A characteristic polynomial for two bosons and an impurity on a triangle

The bonds ⟨ij⟩ are 1–2, 1–3, 2–3. Two bosons hop with amplitude −t and an impurity with −t′. Two bosons on one site have energy U, and each boson on the impurity's site adds V. Enclose the lowest eigenvalue E₀ for
  (a) t = 2; t′ = 1; U = −4; V = 2
  (b) t = 3; t′ = 2; U = −4; V = 1
  (c) t = 1; t′ = 1; U = 8; V = 6
  (d) t = 3; t′ = 4; U = 12; V = 6

Bounds are rounded outwards (lower ones down, upper ones up). Percentages come from the rounded numbers as printed.

(a) Let ψ depend on the particles' sites, in the order named. No off-diagonal element is positive, so by Perron–Frobenius some ground state is nonnegative and has every symmetry. Up to the site permutations (1 2 3) and (1 2), and exchanging the bosons, the amplitudes (with their weights) are ψ₁ on [1,1,1] (3), ψ₂ on [1,1,2] (6), ψ₃ on [1,2,1] (12), ψ₄ on [1,2,3] (6). The weight w counts the configurations that share an amplitude. H is symmetric for the squared norm Σ wψ², and ⟨H⟩ = Σ wψ(Hψ)/Σ wψ². On the amplitudes, H acts as
  (Hψ)₁ = −2ψ₂ − 8ψ₃
  (Hψ)₂ = −ψ₁ − 5ψ₂ − 4ψ₃ − 4ψ₄
  (Hψ)₃ = −2ψ₁ − 2ψ₂ − ψ₃ − 3ψ₄
  (Hψ)₄ = −4ψ₂ − 6ψ₃
The sums of the principal minors, size by size, are −5 − 1 = −6; −2 − 16 − 3 − 16 − 18 = −55; 50 + 10 = 60; 100. So q(x) = det(x − H) = x⁴ + 6x³ − 55x² − 60x + 100.

Expand about a whole number just below the spectrum: q(−11 + u) = u⁴ − 38u³ + 473u² − 1996u + 760. The roots u are real because H is Hermitian, and positive because the signs alternate. With cₖ the coefficient of uᵏ, Σ 1/u = −c₁/c₀ and Σ 1/u² = (c₁² − 2c₀c₂)/c₀², and each sum exceeds the term of the lowest root. Σ 1/u = 499/190 gives E₀ ≥ −10.6193 (Newton's step), and Σ 1/u² = (1996² − 2·760·473)/760² gives E₀ ≥ −11 + 760/√3265056 ≥ −10.5795. The quotient of the sums is a weighted mean of the roots, so E₀ ≤ −11 + 1996·760/3265056 ≤ −10.5353. The trial state ψ = (4, 7, 4, 5) has Hψ = (−46, −75, −41, −52) and ⟨H⟩ = (−552 − 3150 − 1968 − 1560)/(48 + 294 + 192 + 150) = −1205/114 ≤ −10.5701.

Hence −10.5795 ≤ E₀ ≤ −10.5701, a gap of 0.14% of the trial energy's depth below the best unsymmetrized configuration (at −4). Numerically (uncertified) E₀ ≈ −10.57856, so the upper bound has 90% of the slack.

(b) Now
  (Hψ)₁ = −2ψ₁ − 4ψ₂ − 12ψ₃
  (Hψ)₂ = −2ψ₁ − 6ψ₂ − 6ψ₃ − 6ψ₄
  (Hψ)₃ = −3ψ₁ − 3ψ₂ − 4ψ₃ − 5ψ₄
  (Hψ)₄ = −6ψ₂ − 10ψ₃
The minors add to −2 − 6 − 4 = −12; 4 − 28 + 6 − 36 − 50 = −104; 92 + 72 + 100 + 84 = 348; 88. So q(x) = x⁴ + 12x³ − 104x² − 348x + 88.

Now q(−17 + u) = u⁴ − 56u³ + 1018u² − 6060u + 513. Σ 1/u = 2020/171 gives E₀ ≥ −16.9154, and Σ 1/u² = (6060² − 2·513·1018)/513² gives E₀ ≥ −17 + 513/√35679132 ≥ −16.9142. Their quotient gives E₀ ≤ −17 + 6060·513/35679132 ≤ −16.9128. The trial state ψ = (7, 8, 6, 6) has Hψ = (−118, −134, −99, −108) and ⟨H⟩ = (−2478 − 6432 − 7128 − 3888)/(147 + 384 + 432 + 216) = −2214/131 ≤ −16.9007.

Hence −16.9142 ≤ E₀ ≤ −16.9128, a gap of 0.011% of the upper bound's depth below the best unsymmetrized configuration (at −4). Numerically E₀ ≈ −16.91411, so the upper bound has 94% of the slack.

(c) Now
  (Hψ)₁ = 20ψ₁ − 2ψ₂ − 4ψ₃
  (Hψ)₂ = −ψ₁ + 7ψ₂ − 2ψ₃ − 2ψ₄
  (Hψ)₃ = −ψ₁ − ψ₂ + 4ψ₃ − 2ψ₄
  (Hψ)₄ = −2ψ₂ − 4ψ₃
The minors add to 20 + 7 + 4 = 31; 138 + 76 + 26 − 4 − 8 = 228; 476 − 80 − 160 − 88 = 148; −1760. So q(x) = x⁴ − 31x³ + 228x² − 148x − 1760.

Now q(−3 + u) = u⁴ − 43u³ + 561u² − 2461u + 1654. Σ 1/u = 2461/1654 gives E₀ ≥ −2.3280, and Σ 1/u² = (2461² − 2·1654·561)/1654² gives E₀ ≥ −3 + 1654/√4200733 ≥ −2.1931. Their quotient gives E₀ ≤ −3 + 2461·1654/4200733 ≤ −2.0310. The trial state ψ = (1, 3, 4, 10) has Hψ = (−2, −8, −8, −22) and ⟨H⟩ = (−6 − 144 − 384 − 1320)/(3 + 54 + 192 + 600) = −618/283 ≤ −2.1837.

Hence −2.1931 ≤ E₀ ≤ −2.1837, a gap of 0.43% of the trial energy's depth below the best unsymmetrized configuration (at 0). Numerically E₀ ≈ −2.18618, so the lower bound has 74% of the slack.

(d) Now
  (Hψ)₁ = 24ψ₁ − 8ψ₂ − 12ψ₃
  (Hψ)₂ = −4ψ₁ + 8ψ₂ − 6ψ₃ − 6ψ₄
  (Hψ)₃ = −3ψ₁ − 3ψ₂ − ψ₃ − 7ψ₄
  (Hψ)₄ = −6ψ₂ − 14ψ₃
The minors add to 24 + 8 − 1 = 31; 160 − 60 − 26 − 36 − 98 = −60; −1168 − 864 − 2352 − 1252 = −5636; −29648. So q(x) = x⁴ − 31x³ − 60x² + 5636x − 29648.

Now q(−14 + u) = u⁴ − 87u³ + 2418u² − 21888u + 3168. Σ 1/u = 76/11 gives E₀ ≥ −13.8553, and Σ 1/u² = (21888² − 2·3168·2418)/3168² gives E₀ ≥ −14 + 3168/√463764096 ≥ −13.8529. Their quotient gives E₀ ≤ −14 + 21888·3168/463764096 ≤ −13.8504. The trial state ψ = (3, 5, 7, 9) has Hψ = (−52, −68, −94, −128) and ⟨H⟩ = (−468 − 2040 − 7896 − 6912)/(27 + 150 + 588 + 486) = −1924/139 ≤ −13.8417.

Hence −13.8529 ≤ E₀ ≤ −13.8504, a gap of 0.018% of the upper bound's depth below the best unsymmetrized configuration (at 0). Numerically E₀ ≈ −13.85288, so the upper bound has over 99% of the slack.